Thermal correlation of the spin-½ anisotropic XY antiferromagnet in a field on the prismatic pentagonal lattice at T = 16

The infinite prismatic pentagonal lattice has sites A, B and C in each cell (x,y). The bonds are A–B, A–B(−1,0), A–C(0,−1), B–C, C–C(1,0) and their translates, where a bare letter means cell 0. Each site has Pauli matrices X, Y, Z, and H is the sum of 2 XᵢXⱼ + YᵢYⱼ over bonds and −3 Zᵢ over sites. Bound ⟨X₁X₂⟩, where spin 1 is on A and spin 2 is on B, in any equilibrium state at temperature T = 16 that has all of H's symmetries.

Bounds are rounded outwards (lower ones down, upper ones up), unless marked "about". Gaps come from the printed numbers.

In equilibrium no local operator a can lower the free energy, which gives the energy–entropy balance ⟨a†[H,a]⟩/T ≥ ⟨a†a⟩ ln(⟨a†a⟩/⟨aa†⟩). The right side is convex, and so at least its tangent (1 + t)⟨a†a⟩ − c⟨aa†⟩ whenever c ≥ eᵗ.

Number the nearby sites 3 = B(−1,0), 4 = C(0,−1), 5 = A(1,0), 6 = C. Then [H, X₁] = −2iZ₁Y₂ − 2iZ₁Y₃ − 2iZ₁Y₄ − 6iY₁ and [H, Z₁] = −4iY₁X₂ + 2iX₁Y₂ − 4iY₁X₃ + 2iX₁Y₃ − 4iY₁X₄ + 2iX₁Y₄, and so on. Symmetry, with complex conjugation, reduces the averages needed below to m₁ = ⟨X₁X₂⟩, m₂ = ⟨Z₁⟩, m₃ = ⟨Y₁Y₂⟩, m₄ = ⟨Y₁Y₄⟩, m₅ = ⟨X₁X₄⟩, m₆ = ⟨X₂X₃⟩, m₇ = ⟨X₂X₄⟩, m₈ = ⟨Z₁Y₂Y₃⟩, m₉ = ⟨Z₁Y₂Y₄⟩, m₁₀ = ⟨Z₁X₂X₃⟩, m₁₁ = ⟨Z₁X₂X₄⟩, m₁₂ = ⟨Z₁Z₂⟩, m₁₃ = ⟨Y₂Y₃⟩ and m₁₄ = ⟨Y₂Y₄⟩. Each inequality is scaled to whole numbers.

For a lower bound:
a = −iY₂ + X₁Z₂ has ⟨a†a⟩ = 2 − 2m₁, ⟨aa†⟩ = 2 + 2m₁ and ⟨a†[H,a]⟩ = 8 − 16m₁ + 12m₂ − 4m₃ − 4m₄ − 8m₅ + 8m₆ + 8m₇, and with t = 1, c = 11/4 gives 8 + 34m₁ + 3m₂ − m₃ − m₄ − 2m₅ + 2m₆ + 2m₇ ≥ 0.
a = X₂ − iY₂ + X₁Z₂ has ⟨a†a⟩ = 3 − 2m₁ + 2m₂, ⟨aa†⟩ = 3 + 2m₁ − 2m₂ and ⟨a†[H,a]⟩ = 20 − 22m₁ + 24m₂ − 14m₃ − 6m₄ − 8m₅ + 8m₆ + 8m₇ − 2m₈ − 2m₉ + 4m₁₀ + 4m₁₁, and with t = 1, c = 11/4 gives 28 + 65m₁ − 64m₂ − 7m₃ − 3m₄ − 4m₅ + 4m₆ + 4m₇ − m₈ − m₉ + 2m₁₀ + 2m₁₁ ≥ 0.
The positive operator (1 − X₂X₄)(1 + X₁X₄) gives 1 − m₁ + m₅ − m₇ ≥ 0.
Added with weights 20, 1, 43, these make 231 + 702m₁ − 4m₂ − 27m₃ − 23m₄ − m₅ + 44m₆ + m₇ − m₈ − m₉ + 2m₁₀ + 2m₁₁ ≥ 0. As no m exceeds 1 in size, m₁ ≥ −337/702, about −0.480.

For an upper bound:
a = Z₂ + iX₁Y₂ − iY₁X₂ − Z₁ has ⟨a†a⟩ = 4 + 4m₁ + 4m₃ − 4m₁₂, ⟨aa†⟩ = 4 − 4m₁ − 4m₃ − 4m₁₂ and ⟨a†[H,a]⟩ = −24 − 40m₁ − 32m₃ − 8m₄ − 16m₅ − 16m₆ − 16m₇ + 24m₁₂ − 8m₁₃ − 8m₁₄, and with t = 1/8, c = 17/15 gives −44 − 346m₁ − 331m₃ − 15m₄ − 30m₅ − 30m₆ − 30m₇ + 44m₁₂ − 15m₁₃ − 15m₁₄ ≥ 0.
a = X₂ − iY₂ − X₁Z₂ has ⟨a†a⟩ = 3 + 2m₁ + 2m₂, ⟨aa†⟩ = 3 − 2m₁ − 2m₂ and ⟨a†[H,a]⟩ = 4 − 10m₁ + 12m₂ − 2m₃ − 6m₄ − 8m₅ − 8m₆ − 8m₇ + 2m₈ + 2m₉ − 4m₁₀ − 4m₁₁, and with t = 1/2, c = 5/3 gives 18 − 167m₁ − 134m₂ − 3m₃ − 9m₄ − 12m₅ − 12m₆ − 12m₇ + 3m₈ + 3m₉ − 6m₁₀ − 6m₁₁ ≥ 0.
a = Z₂ + iX₁Y₂ + iY₁X₂ + Z₁ has ⟨a†a⟩ = 4 + 4m₁ − 4m₃ + 4m₁₂, ⟨aa†⟩ = 4 − 4m₁ + 4m₃ + 4m₁₂ and ⟨a†[H,a]⟩ = −8 − 24m₁ + 48m₂ − 8m₄ − 16m₅ − 16m₆ − 16m₇ − 8m₁₂ + 8m₁₃ + 8m₁₄, and with t = 1/2, c = 5/3 gives 1 − 85m₁ + 18m₂ + 76m₃ − 3m₄ − 6m₅ − 6m₆ − 6m₇ + m₁₂ + 3m₁₃ + 3m₁₄ ≥ 0.
a = −iY₂ − X₁Z₂ + iY₁ + Z₁X₂ has ⟨a†a⟩ = 4 + 4m₁ − 4m₃ + 4m₁₂, ⟨aa†⟩ = 4 − 4m₁ − 4m₃ − 4m₁₂ and ⟨a†[H,a]⟩ = −16 − 32m₁ + 48m₂ + 8m₃ − 8m₄ − 16m₅ − 16m₆ − 16m₇ − 16m₁₂ + 8m₁₃ + 8m₁₄, and with t = 1/2, c = 5/3 gives −2 − 88m₁ + 18m₂ − m₃ − 3m₄ − 6m₅ − 6m₆ − 6m₇ − 82m₁₂ + 3m₁₃ + 3m₁₄ ≥ 0.
The positive operator (1 + X₂X₄)(1 + X₁X₄) gives 1 + m₁ + m₅ + m₇ ≥ 0.
Added with weights 5, 3, 22, 3, 333, these make 183 − 4032m₁ + 48m₂ + 5m₃ − 177m₄ − 3m₅ − 336m₆ − 3m₇ + 9m₈ + 9m₉ − 18m₁₀ − 18m₁₁ − 4m₁₂ ≥ 0. As no m exceeds 1 in size, m₁ ≤ 271/1344, about 0.202.

Imposing this for every a on k connected sites, at 12 equally spaced t up to ±0.6875, with stationarity and positive density matrices on k + 1 sites, is a semidefinite program. Gaps are relative to the size of the last interval's midpoint, −0.129.
k | shapes of k sites | unknown averages | m₁ ≥ | m₁ ≤ | gap | time
1 | 2 | 11 | −1.000 | 0.633 | 1266% | 0.5 s
2 | 3 | 55 | −0.248 | −0.023 | 174% | 0.5 s
3 | 5 | 405 | −0.178 | −0.080 | 76% | 15 s

At k = 3, the range is [−0.854, 0.855] without the balance inequalities, [−0.347, −0.073] with only the negative t, [−0.181, −0.068] with only the positive t, and [−0.181, −0.079] with four t up to ±0.5625. Leaving out stationarity gives [−0.187, −0.073]. At other temperatures, with the t spaced to suit, it is [−0.034, −0.028] at T = 64, [−0.074, −0.051] at T = 32, [−0.423, −0.084] at T = 8 and [−0.665, −0.036] at T = 4.